The saturation field of the Hubbard model on the honeycomb lattice with second-neighbour bonds

Spin-½ electrons move on an infinite two-dimensional lattice with sites A and B in each cell. Each cell's bonds, with the far end's cell offset in brackets, are of two types:
  α (first neighbours): A–B, B–A(1,0), B–A(0,1), with t = 1
  β (second neighbours): A–A(1,0), B–B(1,0), A–A(0,1), B–B(0,1), A–A(1,−1), B–B(1,−1), with t = −0.3
Each site has nine bonds.

  H = −Σ_bonds t T_ij + Σ_sites U d_i,

with T_ij = Σ_σ (c†_iσ c_jσ + h.c.), n_i = n_i↑ + n_i↓ and d_i = n_i↑ n_i↓. Here U = 8. There is n = 1 electron per site. A field adds −ω times the total Sᶻ. What is the least ω = ω_c at which the state with all spins up is a ground state?

Bounds are rounded outwards (lower ones down, upper ones up), and Lanczos's values of Δ up; a tiny safety margin can shift even round values. Percentages come from the printed bounds.

A lower bound on ω_c. The polarized state cannot hop, and is an eigenstate of H with energy 0 per site. If one flipped spin changes H by Δ, a dilute gas of them wins for ω < −Δ. Apply S⁻_A − S⁻_B, summed over the cells R with phase exp(ik·R) at k = (0, 0). Lanczos's recursion from this state has the diagonal elements 0, 8, 8, 8, 8 and squared couplings 12, 8, 12, 20/3. Two vectors give Δ = 4 − √(16 + 12) ≤ −1.2915, and further ones −1.4031, −1.4218 and −1.4235.
A larger basis has every configuration, up to translation, that H reaches in a few steps from a flip within one site. With 128 of them, the lowest Δ is about −1.424 at k = (0, 0), −1.397 at (0, π/2), −1.254 at (0, π), −1.378 at (π/3, −π/3), −1.017 at (2π/3, −2π/3), −1.352 at (2π/3, 2π/3) and −1.241 at (π, π/2). At k = (0, 0) the proved bounds are:
steps | configurations | ω_c is at least
1 | 20 | 1.4031
2 | 62 | 1.4236
3 | 128 | 1.4239
Going on to 818 configurations adds nothing at this precision.
The flip can also fall apart. A hole at k = (0, 0) changes H by at most −4.8000, and a distant down electron at k = (0, 2π/3) by at most 6.2680, which together prove nothing.

An upper bound. Spread the terms of one cell of H − ωSᶻ − μ Σ n_i over equivalent places in a cluster operator h, or in several (I, II, …). The whole is then a positive sum of symmetric copies of these, so if all spins up is lowest in each, it is an exact ground state. The table has the least ω for which this was proved, with each type of term's total shared equally and with the shares optimized. In equal sharing, each of several clusters counts once for every symmetric copy that it has per cell. All sites are equivalent. Sites are named by position, so B10 is site B of cell (1,0).
row | sites | bonds | equal weights | optimized | excess over 1.4239 | seconds
(a) | A00 B00; A00 A01 | 1α; 1β | 14.440 | 6.401 | 350% | <0.1
(b) | A00 B00 A01 | 2α 1β | 3.794 | 3.485 | 145% | <0.1
(c) | A00 B00 A01 A10 | 3α 3β | 3.380 | 2.496 | 75% | 0.1
(d) | A01 B01 A10 B10 A11 | 4α 4β | 3.079 | 2.669 | 87% | 0.3
(e) | A00 B00 A01 B01 A10 | 4α 4β | 3.322 | 2.289 | 61% | 0.7
(f) | B00 A01 B01 A10 B10 A11 | 6α 6β | 2.472 | 2.472 | 74% | 0.9
(g) | A01 B01 A02 B10 A11 B11 | 5α 6β | 3.347 | 2.051 | 44% | 1
(h) | A00 B00 A01 B01 A10 B10 A11 | 7α 8β | 2.600 | 2.096 | 47% | 5
(i) | A01 B01 A02 B02 B10 A11 B11 | 6α 8β | 3.295 | 1.965 | 38% | 6

Row (a), with sites numbered from 1 as listed, has bonds α 12 in I and β 12 in II. At ω = 6.41 and μ = 2.204, take
  h on I = −3 T_12 + 10(d_1 + d_2)/2 − 2.094(n_1 + n_2)/2 − 8.007(Sᶻ_1 + Sᶻ_2)/2.
  h on II = 1.8 T_12 + 6(d_1 + d_2)/2 − 2.314(n_1 + n_2)/2 − 4.813(Sᶻ_1 + Sᶻ_2)/2.
All spins up has −6.0975 and −4.7205. With Sᶻ lower by ½, 1, 3/2, … the lowest levels exceed that by about 0.05, 0.004, 4.05, 8.01 on I; 0.56, 0.007, 2.97, 4.81 on II. So ω_c ≤ 6.41. The table's 6.401 has a separate certificate, not shown, with less rounded coefficients.

Row (b) has bonds α 12 23, β 13. At ω = 3.49 and μ = 5.308, take
  h = −3(T_12 + T_23)/2 + 1.8 T_13 + 12.299(d_1 + d_3)/2 + 3.701 d_2 − 7.831(n_1 + n_3)/2 − 2.785 n_2 − 4.895(Sᶻ_1 + Sᶻ_3)/2 − 2.085 Sᶻ_2.
All spins up has −14.106. The levels exceed that by about 0.92, 0.004, 0.05, 2.13, 5.74, 6.98. So ω_c ≤ 3.49. The table's 3.485 has a separate certificate.

Row (e) has bonds α 12 23 25 34, β 13 15 24 35. At ω = 2.29 and μ = 5, take
  h = −1.604(T_12 + T_25)/2 − 1.104 T_23 − 0.292 T_34 + 1.06(T_13 + T_35)/2 + 0.469 T_15 + 0.271 T_24 + 4.628(d_1 + d_5)/2 + 6.919 d_2 + 4.507 d_3 − 0.054 d_4 − 3.207(n_1 + n_5)/2 − 4.007 n_2 − 2.823 n_3 + 0.037 n_4 − 1.62(Sᶻ_1 + Sᶻ_5)/2 − 1.568 Sᶻ_2 − 1.139 Sᶻ_3 − 0.253 Sᶻ_4.
All spins up has −12.29. The levels exceed that by about 0.0005, 0.0002, 0.0008, 0.10, 0.47, 0.88, 1.45, 1.86, 4.13, 4.58. So ω_c ≤ 2.29. The table's 2.289 has a separate certificate.

Row (g) has bonds α 12 23 25 45 56, β 13 15 24 26 35 46. At ω = 2.06 and μ = 5.151, take
  h = −1.919(T_12 + T_23 + T_45 + T_56)/4 − 1.081 T_25 + 0.474(T_13 + T_46)/2 + 1.326(T_15 + T_24 + T_26 + T_35)/4 + 4.136(d_1 + d_3 + d_4 + d_6)/4 + 11.864(d_2 + d_5)/2 − 3.125(n_1 + n_3 + n_4 + n_6)/4 − 7.177(n_2 + n_5)/2 − 1.681(Sᶻ_1 + Sᶻ_3 + Sᶻ_4 + Sᶻ_6)/4 − 2.439(Sᶻ_2 + Sᶻ_5)/2.
All spins up has −12.362. The levels exceed that by about 0.23, 0.003, 0.05, 0.09, 0.10, 0.35, 0.64, 0.91, 1.47, 1.82, 3.85, 4.12. So ω_c ≤ 2.06. The table's 2.051 has a separate certificate.

Row (i) is best, and equal weights reach only 2.472. Result: 1.4239 ≤ ω_c ≤ 1.965. So no larger complex can lie more than 0.5411 per flip below the best of the trial states. The upper bound comes from row (i), by a separate certificate that is not shown.